Casimir inequalities for a spin-(½, 1, ½, 1) Heisenberg strip with four sites and one square per cell

Each cell n ∈ ℤ has spins aₙ, bₙ, cₙ and dₙ of lengths ½, 1, ½ and 1 (ħ = 1), and

H = Σₙ [2 (aₙ·bₙ + cₙ·dₙ + bₙ·dₙ) + 3 (aₙ·cₙ + cₙ·aₙ₊₁)].

Bound the ground-state energy per cell, e, in exact rationals by adding angular momenta.

Bounds and percentage ranges are rounded outwards (lower ends down, upper ends up), but a fraction's decimal after ≈ is rounded to the nearest. The gap and percentages come from the printed bounds.

Averaged over n, let x = ⟨aₙ·bₙ + cₙ·dₙ⟩/2, y = ⟨aₙ·cₙ⟩, z = ⟨bₙ·dₙ⟩ and u = ⟨cₙ·aₙ₊₁⟩, so that e = 4x + 3y + 2z + 3u. A block here is two groups of spins, with one coupling inside each and one between them. The pairs in a group of total length A add up to [A(A + 1) − Σs(s + 1)]/2, and groups of lengths A ≥ B have a scalar product in [−B(A + 1), AB]. A block's lowest level, averaged over its images under the lattice's symmetries, is a linear inequality on the means, and a linear program combines these.

Single bonds give x ≥ −1, y ≥ −3/4, z ≥ −2 and u ≥ −3/4, so e ≥ −4 − 9/4 − 4 − 9/4 = −25/2 = −12.5.

Blocks of three spins:
- a₁·(b₁ + c₁) ≥ −½×(3/2 + 1), so x + y ≥ −5/4 (the last optimum had −7/4).
- d₁·(b₁ + c₁) ≥ −1×(3/2 + 1), so x + z ≥ −5/2 (was −3).
- c₁·(d₁ + a₂) ≥ −½×(3/2 + 1), so x + u ≥ −5/4 (was −7/4).
- c₁·(a₁ + a₂) ≥ −½×(1 + 1), so y + u ≥ −1 (was −3/2).
Then e = (x + y) + 2(x + z) + (x + u) + 2(y + u) ≥ −5/4 − 5 − 5/4 − 2 = −19/2 = −9.5. An optimal point is x = −3/4, y = −1/2, z = −7/4, u = −1/2.

Blocks of four spins:
- c₁·(a₁ + d₁ + a₂) ≥ −½×(2 + 1), so x + y + u ≥ −3/2 (was −7/4).
Then e = 2(x + y + u) + 2(x + z) + (y + u) ≥ −3 − 5 − 1 = −9. An optimal point is x = −1/2, y = −1/4, z = −2, u = −3/4. Such blocks of five or six gain nothing in x, y, z and u alone.

All two-group blocks of up to six among seven consecutive spins (ordered a₁, b₁, c₁, d₁, a₂, …), with 17 unknowns, stay at −9.

From above, take products of blocks in which two groups at full length are coupled to their least total spin. The projection theorem gives the moments, and a bond between blocks has their product. Periods of 1 and 2 cells were searched.
- Single spins, repeated every cell: point a₁, d₁ up and b₁, c₁ down. Then x = −1/2, y = −1/4, z = −1 and u = −1/4, so e ≤ −11/2 = −5.5.
- Pairs, repeated every cell: couple a₁ with c₁ to a singlet, so that ⟨a₁·c₁⟩ = −3/4; couple b₁ with d₁ to a singlet, so that ⟨b₁·d₁⟩ = −2. Then x = 0, y = −3/4, z = −2 and u = 0, so e ≤ −25/4 = −6.25.
- Up to five spins, repeated every cell: couple a₁ + d₁ (spin 3/2) with b₁ + c₁ (spin 3/2) to a singlet, so that, for example, ⟨a₁·c₁⟩ = −5/12, ⟨b₁·d₁⟩ = −5/3 and ⟨a₁·b₁⟩ = −5/6. Then x = −5/6, y = −5/12, z = −5/3 and u = 0, so e ≤ −95/12 ≈ −7.9167.

Numerically, locally translation-invariant density matrices on 9 spins certify e ≥ −8.304 (1 s for the best cluster tried), and a matrix-product state of bond dimension 32 certifies e ≤ −8.245 (1 s). The gap between the rational bounds −9 and −95/12 is 1.08, about 13% of |e| ≈ 8.245. By the numerical bounds, the rational lower bound's own error is 64 to 70% of that gap.

The matrix-product state has x = −0.718, y = −0.427, z = −1.722 and u = −0.216 (uncertified). Its excess over −9 is the sum of each inequality's slack times its multiplier:

inequality | slack | multiplier | product
x + y + u ≥ −3/2 | 0.139 | 2 | 0.278
x + z ≥ −5/2 | 0.060 | 2 | 0.120
y + u ≥ −1 | 0.357 | 1 | 0.357

These products, from the rounded means, add up to 0.755.

With coupling J on the y and u bonds, e = 4x + Jy + 2z + Ju. The inequalities above give:

J | optimal x, y, z, u | e ≥
0 to 2 | −1, −1/4, −3/2, −1/4 | −7 − (1/2)J
2 to 8 | −1/2, −3/4, −2, −1/4 | −6 − J